Metropolis dynamics of a binary source with two bits of memory

A doubly infinite stationary sequence of bits continues with a 1 after 00, 01, 10 and 11 with probabilities 3/4, 1/3, 1/2 and 1/4. Each site flips at the rate min(1, new probability/old probability). Bound the generator's gap Δ in equilibrium.

All bounds are rounded outwards (lower ones down, upper ones up), and the certificate's g − Σa is rounded down. The percentage width comes from the printed bounds.

Minus the generator is H = Σhᵢ, where hᵢ flips site i (the dot), and is a projector times the sum g of its two rates:
context | 0 → 1 | 1 → 0 | g
00·00 | 1 | 1/16 | 17/16
00·01 10·00 | 1 | 3/16 | 19/16
00·10 01·00 | 1 | 2/3 | 5/3
00·11 11·00 | 1 | 1 | 2
01·01 10·10 | 1/2 | 1 | 3/2
01·10 | 9/32 | 1 | 41/32
01·11 11·10 | 3/16 | 1 | 19/16
10·01 | 1 | 9/16 | 25/16
10·11 11·01 | 1/3 | 1 | 4/3
11·11 | 1/8 | 1 | 9/8

Path coupling gives Δ ≥ κ if a one-site difference between two copies always heals faster, by κ, than it spreads. It spreads to a neighbour at the difference of that neighbour's two flip rates. The worst contexts, one for each net rate:
context | healing rate | spreading rates at offsets −2,−1,1,2 | net
0100·0110 | 19/16 | 1/2, 1/2, 13/16, 1/3 | −23/24
1010·0011 | 19/16 | 3/8, 23/32, 1/2, 2/3 | −103/96
0100·0011 | 17/16 | 1/2, 1/2, 1/2, 2/3 | −53/48
0110·0011 | 19/16 | 1/3, 13/16, 1/2, 2/3 | −9/8
1100·0011 | 17/16 | 2/3, 1/2, 1/2, 2/3 | −61/48
So it fails.

On 2 free sites (in parentheses) between fixed ones, the slowest blocks of H are
00(00,01,10,11)01 (and 1 more with this spectrum): [[96,−48,−48,0], [−9,57,0,−48], [−3,0,27,−24], [0,−32,−48,80]]/48, characteristic polynomial x(768x³ − 4160x² + 6913x − 3367), eigenvalues 0, 0.867, 1.93, 2.62
00(00,01,10,11)10 (and 1 more with this spectrum): [[192,−96,−96,0], [−64,160,0,−96], [−18,0,45,−27], [0,−96,−96,192]]/96, characteristic polynomial x(x − 2)(96x² − 397x + 280), eigenvalues 0, 0.902, 2, 3.23
00(00,01,10,11)11 (and 1 more with this spectrum): [[32,−16,−16,0], [−16,32,0,−16], [−3,0,6,−3], [0,−16,−16,32]]/16, characteristic polynomial x(x − 2)(8x² − 35x + 25), eigenvalues 0, (35 − 5√17)/16, 2, (35 + 5√17)/16
10(00,01,10,11)01: [[32,−16,−16,0], [−3,11,0,−8], [−3,0,11,−8], [0,−16,−16,32]]/16, eigenvalues 0, 11/16, 2, 43/16

On 3 free sites, the slowest blocks of H are
01(000,001,010,011,100,101,110,111)01 (and 1 more with this spectrum): [[288,−96,−96,0,−96,0,0,0], [−18,114,0,−48,0,−48,0,0], [−18,0,93,−48,0,0,−27,0], [0,−96,−96,210,0,0,0,−18], [−64,0,0,0,256,−96,−96,0], [0,−96,0,0,−54,168,0,−18], [0,0,−96,0,−96,0,224,−32], [0,0,0,−96,0,−96,−96,288]]/96, eigenvalues 0, 0.739, 1.21, 2.26, 2.28, …
10(000,001,010,011,100,101,110,111)11 (and 1 more with this spectrum): [[144,−48,−48,0,−48,0,0,0], [−48,144,0,−48,0,−48,0,0], [−9,0,42,−9,0,0,−24,0], [0,−48,−48,112,0,0,0,−16], [−9,0,0,0,49,−16,−24,0], [0,−27,0,0,−48,84,0,−9], [0,0,−48,0,−48,0,102,−6], [0,0,0,−48,0,−48,−48,144]]/48, eigenvalues 0, 0.722, 1.17, 2.16, 2.27, …

A short certificate, checked exactly, is M = 0.5{h₁,h₂} + 0.5{h₂,h₃} + {h₁,h₃} + ΣᵢΣ_P aᵢ(P) g(P) Pᵢ ≥ 0, where h = Σg(P) P, with one projector P for each context:
context | g | a₁, a₂, a₃ | g − Σa
00·00 | 17/16 | 0.2, 0.1, 0.24 | 0.5225
00·01 | 19/16 | 0.2, 0.15, 0.31 | 0.5275
00·10 | 5/3 | 0.2, 0.3, 0.64 | 0.526
00·11 | 2 | 0.55, 0.2, 0.73 | 0.52
01·00 | 5/3 | 0.63, 0.3, 0.21 | 0.526
01·01 | 3/2 | 0.15, 0.45, 0.38 | 0.52
01·10 | 41/32 | 0.15, 0.5, 0.11 | 0.52125
01·11 | 19/16 | 0, 0.8, −0.14 | 0.5275
10·00 | 19/16 | 0.3, 0.2, 0.16 | 0.5275
10·01 | 25/16 | 0.4, 0.32, 0.32 | 0.5225
10·10 | 3/2 | 0.4, 0.45, 0.13 | 0.52
10·11 | 4/3 | 0.6, 0.05, 0.16 | 0.523
11·00 | 2 | 0.7, 0.2, 0.58 | 0.52
11·01 | 4/3 | 0.1, 0.1, 0.61 | 0.523
11·10 | 19/16 | −0.1, 0.7, 0.06 | 0.5275
11·11 | 9/8 | 0.4, −0.3, 0.5 | 0.525
The anticommutators have total weight 1 at each distance up to 2, as in H², and farther terms commute and have products ≥ 0. So the translates of M add up to at most H² − 0.52H, and Δ ≥ 0.52.

The transfer matrix on 00, 01, 10, 11 is [[3,9,0,0], [0,0,8,4], [6,6,0,0], [0,0,9,3]]/12. From (x − 1)(48x³ + 24x² + 11x + 1) = 0 its top eigenvalue is 1, with left vector (6, 9, 9, 4) and right (1, 1, 1, 1). So P(000) = 3/56, P(001) = 9/56, P(010) = 3/14, P(011) = 3/28, P(100) = 9/56, P(101) = 9/56, P(110) = 3/28, P(111) = 1/28.

Upper bounds. A test function Σₓe^(ikx)uₓ gives Δ ≤ f/S, its Dirichlet form over its variance, per site. Below, [w] is 1 where the string w occurs and 0 elsewhere. For u = [0] at k = 2π/3, f sums probability × rate × |change|² over one direction of each move that contributes: 00(1→0)00 3/56 × 1/16 × 1; 00(1→0)01 3/56 × 3/16 × 1; 00(1→0)10 9/224 × 2/3 × 1; 00(1→0)11 3/224 × 1 × 1; 10(1→0)00 3/56 × 3/16 × 1; 10(1→0)01 3/56 × 9/16 × 1; 10(1→0)1 3/56 × 1 × 1; 1(1→0)1 1/28 × 1 × 1; 01(1→0)00 9/224 × 2/3 × 1; 01(1→0)01 9/224 × 1 × 1; 11(1→0)0 3/112 × 1 × 1. S is the Fourier sum of the covariances at all distances, and both come from unrounded values. The best few distinct bounds from each length of string, with k the best multiple of π/2 or π/3 for each u:
u | mean | covariance at distance 0, 1, … | k | S | f | Δ ≤
[0] | 15/28 | 195/784, −57/784, −15/784 | 2π/3 | 2055/5222 | 31/112 | 0.704
[00] | 3/14 | 33/196, 3/392, −51/1568 | 2π/3 | 1137/5222 | 27/112 | 1.11
[01] | 9/28 | 171/784, −81/784, 3/784 | 2π/3 | 1899/5222 | 83/224 | 1.02
[010] | 3/14 | 33/196, −9/196, 5/196 | π | 33/119 | 9/32 | 357/352
[101] | 9/56 | 423/3136, −81/3136, 87/3136 | π | 927/3808 | 127/448 | 1.17
[1001] | 27/224 | 0.106, −729/50176, −729/50176, 783/50176 | 2π/3 | 0.174 | 1371/7168 | 1.10
Optimizing u on 3, 4, 5, 7, 9 sites (4, 8, 16, 64, 256 parameters, 0.5 s) gives Δ ≤ 0.6760, 0.6726, 0.6712, 0.6711, 0.6711 at k = 11π/16.

Lower bounds. Let εₘ be the least nonzero level of m consecutive terms with the worst fixed boundary. Terms more than 2 apart commute, so their products are ≥ 0, and ‖h‖ ≤ 2. Squaring the block and adding its translates, as Knabe did, then gives Δ ≥ (mεₘ − 2² × 2)/(m − 2), which no length below makes positive. More flexibly, a semidefinite program makes Σᵢⱼhᵢhⱼ/(m − |i − j|) − γΣhᵢ/m + Y⊗1 − 1⊗Y ≥ 0 on the block, where Y acts on the excited states of m − 1 terms, within each class of strings that they connect. Over all translates Y cancels and only distant products are missing, so H² ≥ γH and Δ ≥ γ.
m | largest matrix | εₘ ≥ | that boundary | unknowns in Y | γ | seconds
3 | 8 | 0.7222 | 10…11 | 96 | 0.611 | 0.08
4 | 16 | 0.7368 | 01…01 | 448 | 0.6613 | 0.2
5 | 32 | 0.6891 | 10…01 | 1920 | 0.6680 | 2
6 | 64 | 0.6844 | 10…01 | – | not run | 0.05
7 | 128 | 0.6934 | 10…11 | – | not run | 0.1
8 | 256 | 0.6837 | 10…01 | – | not run | 0.5

What mattered at m = 5. Each version of that inequality is limited by a worst block state (uncertified), whose products at distance 0, 1, … add up to about the best γ, in units of its energy. With Y = 0 it has 20, 29, 2, 29, 20% of its energy on successive terms, whereas Y forces equal shares.
version | % of its energy in the leading contexts | products by distance | γ
Y = 0 | 01·01: 20, 10·10: 20, 10·01: 11, 00·10: 9, the rest: 40 | 1.492, −0.820, −0.245, 0.009, 0.0001 | 0.434
no products beyond distance 2 | 01·01: 15, 10·10: 15, 00·10: 13, 01·00: 13, the rest: 44 | 1.497, −0.609, −0.251 | 0.637
full | 01·01: 15, 10·10: 15, 00·10: 11, 01·00: 11, the rest: 48 | 1.495, −0.631, −0.207, 0.009, 0.002 | 0.6680

So 0.6680 ≤ Δ ≤ 0.6711, a width of 0.46% of the upper bound.